Replacing the long-range repulsion in a 10-dot piece of the triangular lattice by a short-range lower bound

The dots, with one orbital each, lie on a triangular grid:

   1
 2   3   4   5
       6       7
         8   9  10

The 13 nearest-neighbour bonds are 1–2–3–4–5, 8–9–10, 1–3, 3–6, 4–6, 5–7, 6–8, 7–9 and 7–10. The Hamiltonian is H = −t Σ hᵢⱼ + U Σ nᵢ↑nᵢ↓ + Σ Vᵢⱼnᵢnⱼ, where hᵢⱼ = Σσ (c†ᵢσ cⱼσ + h.c.) hops along a bond. Here t = 1 and U = 12, so energies are in units of t. The last sum has each pair of dots once. At r spacings apart, Vᵢⱼ is 3/r rounded to 0.01.

E₀ is the lowest energy of this finite extended Hubbard model with three electrons. How much of the repulsion can a short-range model keep, while staying below it as an operator?

Bounds are rounded outwards (lower ones down, upper ones up), and the uniform repulsion W is rounded down. Errors come from the printed numbers.

Up to one-body terms the repulsion is ½Σᵢⱼ Vᵢⱼnᵢnⱼ, with Vᵢᵢ = U. Its rows for inequivalent dots are:
dot 1: 12.00, 3.00, 3.00, 1.73, 1.13, 1.50, 0.87, 1.00, 0.83, 0.69
dot 3: 3.00, 3.00, 12.00, 3.00, 1.50, 3.00, 1.13, 1.50, 1.13, 0.87
dot 4: 1.73, 1.50, 3.00, 12.00, 3.00, 3.00, 1.73, 1.73, 1.50, 1.13
dot 5: 1.13, 1.00, 1.50, 3.00, 12.00, 1.73, 3.00, 1.50, 1.73, 1.50
dot 7: 0.87, 0.83, 1.13, 1.73, 3.00, 1.50, 12.00, 1.73, 3.00, 3.00
dot 10: 0.69, 0.69, 0.87, 1.13, 1.50, 1.13, 3.00, 1.50, 3.00, 12.00

Put xᵢ = nᵢ − ρᵢ, with ρ = (0.39, 0.39, 0.31, 0.29, 0.17, 0.29, 0.31, 0.17, 0.31, 0.37) rounded from the symmetry-averaged density of H's numerical ground state, so that Σxᵢ = 0; all eigenvalues below are on such neutral vectors. If V − W is positive semidefinite on them, dropping ½x·(V − W)x can only lower the energy. This is Onsager's argument, and it leaves the repulsion W and a one-body potential. The simpler model's ground state, tried in the full H, also gives an upper bound. A uniform on-site W can be as large as V's least eigenvalue, 7.954, whose charge pattern is (0.06, −0.06, 0.00, −0.41, 0.40, 0.41, −0.40, −0.40, 0.40, 0.00). With W = 7.95, the dropped term's mean in H's numerical ground state is spread over V's eigenvectors as follows.

eigenvalue v | ⟨x²⟩ along it | ½(v − 7.95)⟨x²⟩
7.954 | 0.2589 | 0.001
8.081 | 0.2820 | 0.018
8.594 | 0.2960 | 0.095
8.707 | 0.3186 | 0.121
9.053 | 0.3544 | 0.195
9.682 | 0.2449 | 0.212
11.787 | 0.1623 | 0.311
12.098 | 0.1139 | 0.236
15.891 | 0.0498 | 0.198

A small semidefinite program then chooses, for each of three ranges, a W that is positive semidefinite on neutral vectors and makes that mean nearly least, and V − W ⪰ 0 is checked exactly after rounding. The table has one entry of each symmetry class where some W isn't 0.

dot or pair | V | W on-site | W up to one bond | W up to two bonds
1 | 12.00 | 8.85 | 10.87 | 11.23
3 | 12.00 | 7.98 | 9.80 | 10.92
4 | 12.00 | 7.99 | 9.17 | 10.25
5 | 12.00 | 7.52 | 10.39 | 10.29
7 | 12.00 | 8.12 | 9.51 | 10.72
10 | 12.00 | 9.04 | 9.71 | 11.31
1–2 | 3.00 | 0 | 2.05 | 2.33
1–3 | 3.00 | 0 | 1.43 | 2.14
3–4 | 3.00 | 0 | 0.75 | 1.63
4–5 | 3.00 | 0 | 1.09 | 1.34
4–6 | 3.00 | 0 | 0.66 | 1.26
5–7 | 3.00 | 0 | 1.24 | 1.54
7–9 | 3.00 | 0 | 0.71 | 1.75
7–10 | 3.00 | 0 | 0.81 | 2.10
1–4 | 1.73 | 0 | 0 | 0.65
1–6 | 1.50 | 0 | 0 | 0.42
3–5 | 1.50 | 0 | 0 | 0.18
4–7 | 1.73 | 0 | 0 | 0.23
4–8 | 1.73 | 0 | 0 | 0.06
5–9 | 1.73 | 0 | 0 | 0.34
5–10 | 1.50 | 0 | 0 | 0.40

Each interacting model's energy is certified by Cholesky factorization in every spin sector, in about 0.02 s. The best determinant found gives −2.080, which is 0.329 above the last row's upper bound. Errors are measured from that bound, as shares of this correlation energy.

W | largest eigenvalue of V − W | dropped term's mean in H's state | Σ⟨nᵢ↑nᵢ↓⟩ in the simpler model | E₀ ≥ | E₀ ≤ | lower bound's error
none (Hartree) | 15.89 | 9.659 | 0.35 | −13.359 | 3.585 | 3328%
uniform on-site | 7.94 | 1.387 | 0.03 | −3.961 | −2.172 | 472%
on-site | 7.47 | 1.058 | 0.03 | −3.666 | −2.134 | 382%
up to one bond | 3.60 | 0.293 | 0.02 | −2.719 | −2.389 | 94%
up to two bonds | 0.45 | 0.073 | 0.02 | −2.483 | −2.408 | 22%
all of V | 0.00 | 0.000 | 0.02 | −2.410 | −2.409 | –

Cutting V off in the fluctuations x, while keeping the one-body potential, isn't safe. Taking U alone or U and the bonds' Vᵢⱼ as W leaves least eigenvalues of −4.05 and −4.23 in V − W, and gives energies of about 0.306 and −2.191, both above E₀.